One proton and three neutrons in the 0g9/2 shell with pairing and a quadrupole force: bounds on the lowest I = 8, T = 1 level

One proton and three neutrons occupy one j = 9/2 orbit, a finite basis of 20 states, as in the simplest model of ⁸⁴Nb on a ⁸⁰Zr core. In MeV,
H = −1.5 n₀ − 0.88 n₁ − 0.65 n₂ − 0.35 n₃ − 0.02 n₄ + 0.29 n₅ + 0.48 n₆ + 0.48 n₇ + 0.18 n₈ − 0.55 n₉,
where n_J counts the pairs of angular momentum J = 0, …, 9 (isospin 1 for even J, 0 for odd). The pair energies are those of a quadrupole–quadrupole attraction, rounded, with a further 0.5 MeV of attraction for J = 0. Bound E, the lowest of the six levels with total spin I = 8 and isospin T = 1.

After allowing for any numerical error, bounds are rounded outwards (lower ones down, upper ones up), and the certificate's collected terms down. Gaps and percentages come from the printed numbers.

⟨H⟩ depends only on the mean n_J ≥ 0, so minimizing it under any conditions that every state obeys bounds E from below. There are 4·3/2 = 6 pairs, so E ≥ 6·(−1.5) = −9. Written as a sum over pairs, T² fixes Y = n₀ + n₂ + n₄ + n₆ + n₈ at T(T + 1)/2 + 3·4·2/8 = 4. Likewise I² fixes X = 2 n₁ + 6 n₂ + 12 n₃ + 20 n₄ + 30 n₅ + 42 n₆ + 56 n₇ + 72 n₈ + 90 n₉ at I(I + 1) + 4·2·j(j + 1) = 72 + 198 = 270. These sum rules give −5.00, at n₀ = 11/4, n₈ = 5/4 and n₉ = 2.

The square of the rank-k multipole operator (k = 2, …, 9) can't be negative. Recoupled into pairs, it is G_k = 4 + 2 Σ R_k(J) n_J ≥ 0, with R_k(J) = −10(−1)^J{9/2 9/2 J; 9/2 9/2 k} (a 6j symbol). The isovector one (k ≥ 1) is G′_k = 12 + 2 (Σ_(J even) − 3 Σ_(J odd)) R_k(J) n_J ≥ 0. The SO(5) quasi-spin Casimir gives n₀ = [(4 − v)(22 − v)/4 + t(t + 1) − 2]/10 at seniority v and reduced isospin t. State counting allows (v, t) = (2, 1) and (4, 1), with n₀ = 1 and 0, so n₀ ≤ 1.

Of these 18 inequalities the minimum violates six. Each step imposes the violated one that raises the bound most. Only the closest runners-up are named, and bounds come from the unrounded minima.
1. Imposing n₀ ≤ 1 gives E ≥ −3.65, at n₀ = 1, n₂ = 21/11, n₈ = 12/11 and n₉ = 2. In its place, G₉ (which was −1.5) would give −4.37, G₃ (which was −1.5) would give −4.38 and G₅ (which was −1.9) would give −4.45.
2. G′₁ = 12 − (198 n₀ − 570 n₁ + 174 n₂ − 450 n₃ + 118 n₄ − 234 n₅ + 30 n₆ + 78 n₇ − 90 n₈ + 486 n₉)/99 is −24/11 there. Imposing G′₁ ≥ 0 gives E ≥ −3.53, at n₀ = 1, n₁ ≈ 0.153, n₂ = 75/44, n₈ = 57/44 and n₉ ≈ 1.85. In its place, G₉ (which was −0.083) would give −3.63.
Now all 18 hold. For a certificate, subtract the conditions with rounded multipliers, collect terms, and give all 6 pairs the lowest coefficient:
H ≥ H − 0.775 (1 − n₀) − 0.0546 G′₁ − 0.599 (Y − 4) − 0.0104 (X − 270)
≥ 3.773 − 1.215 n₀ − 1.216 n₁ − 1.216 n₂ − 0.723 n₃ − 0.762 n₄ − 0.152 n₅ − 0.540 n₆ − 0.060 n₇ − 1.218 n₈ − 1.218 n₉
≥ 3.773 − 6·1.218 ≥ −3.54. The unrounded certificate, which isn't printed, proves the stronger −3.53.
Leaving out one group at a time, the linear program falls to −3.97 without seniority and to −3.63 without the G′_k, and can spare the even-rank G_k or the odd-rank G_k.

Trial states in this sector bound E from above. One of greatest G₂, with n_J ≈ 0.36, 0.36, 1.43, 0.13, 0.64, 0.01, 0.08, 0.003, 1.50, 1.50, gives E ≤ −2.34. The best I = 8, T = 1 vector in 31 determinants (10 ms), with n_J ≈ 0.49, 0.38, 1.24, 0.12, 0.64, 0.01, 0.13, 0.02, 1.50, 1.47, gives E ≤ −2.38. The best vector's excess of 1.16 MeV over −3.54 comes from the certificate's terms (multiplier times value in the unrounded state), led by 0.775·0.512 for (1 − n₀) (34%), 0.456·0.644 for n₄ (25%), 0.0546·4.92 for G′₁ (23%), 0.678·0.130 for n₆ (8%) and 0.495·0.121 for n₃ (5%).

For O of the form a†a†a† (T1) or a†a†a (T2), the three-body terms of O†O + OO† ≥ 0 cancel, which leaves 49 matrix conditions on the n_J, of size ≤ 10. Step 2 violates nine, above all T2 at rank 9/2 and isospin 1/2. That one implies −57 n₀ + 239 n₁ − 24 n₂ + 135 n₃ + 18 n₄ + 77 n₅ + 33 n₆ + 19 n₇ + 38 n₈ − 27 n₉ ≥ 0, where step 2 has −62, and this cut alone gives −3.38. With all 49, a minimum (uncertified) has n_J ≈ 1.00, 0.34, 1.16, 0.00, 0.39, 0.00, 0.00, 0.00, 1.46, 1.66.
conditions | E ≥ | gap | time
sum rules | −5.00 | 102% | <1 ms
linear program | −3.53 | 45% | 2 ms
+ T1 | −3.53 | 45% | 40 ms
+ T2 | −3.21 | 32% | 0.1 s
Gaps to the upper bound are shares of the 2.58 MeV of binding below 0.20, the mean energy of all T = 1 states. So −3.21 ≤ E ≤ −2.38 MeV, with the lower bound from the T2 row, whose own certificate isn't printed.

Nearby spins have these numbers of levels, two lower bounds and upper bound.
I | levels | linear program | + T1, T2 | E ≤
4 | 6 | −4.07 | −3.71 | −2.08
5 | 8 | −3.81 | −3.52 | −1.62
6 | 7 | −3.84 | −3.50 | −1.51
7 | 8 | −3.54 | −3.27 | −1.30
8 | 6 | −3.53 | −3.21 | −2.38
9 | 6 | −3.19 | −2.95 | −1.73
10 | 4 | −2.36 | −2.24 | −0.83
11 | 4 | −2.12 | −2.02 | −0.41
A further trial vector, of unrestricted spin, puts the lowest T = 1 level at or below −2.45. Run on all 15 possible spins, listed or not, the linear program leaves I ≤ 9 for it, the least bound among the rest being −2.36 at I = 10. Adding T1 and T2 excludes no more.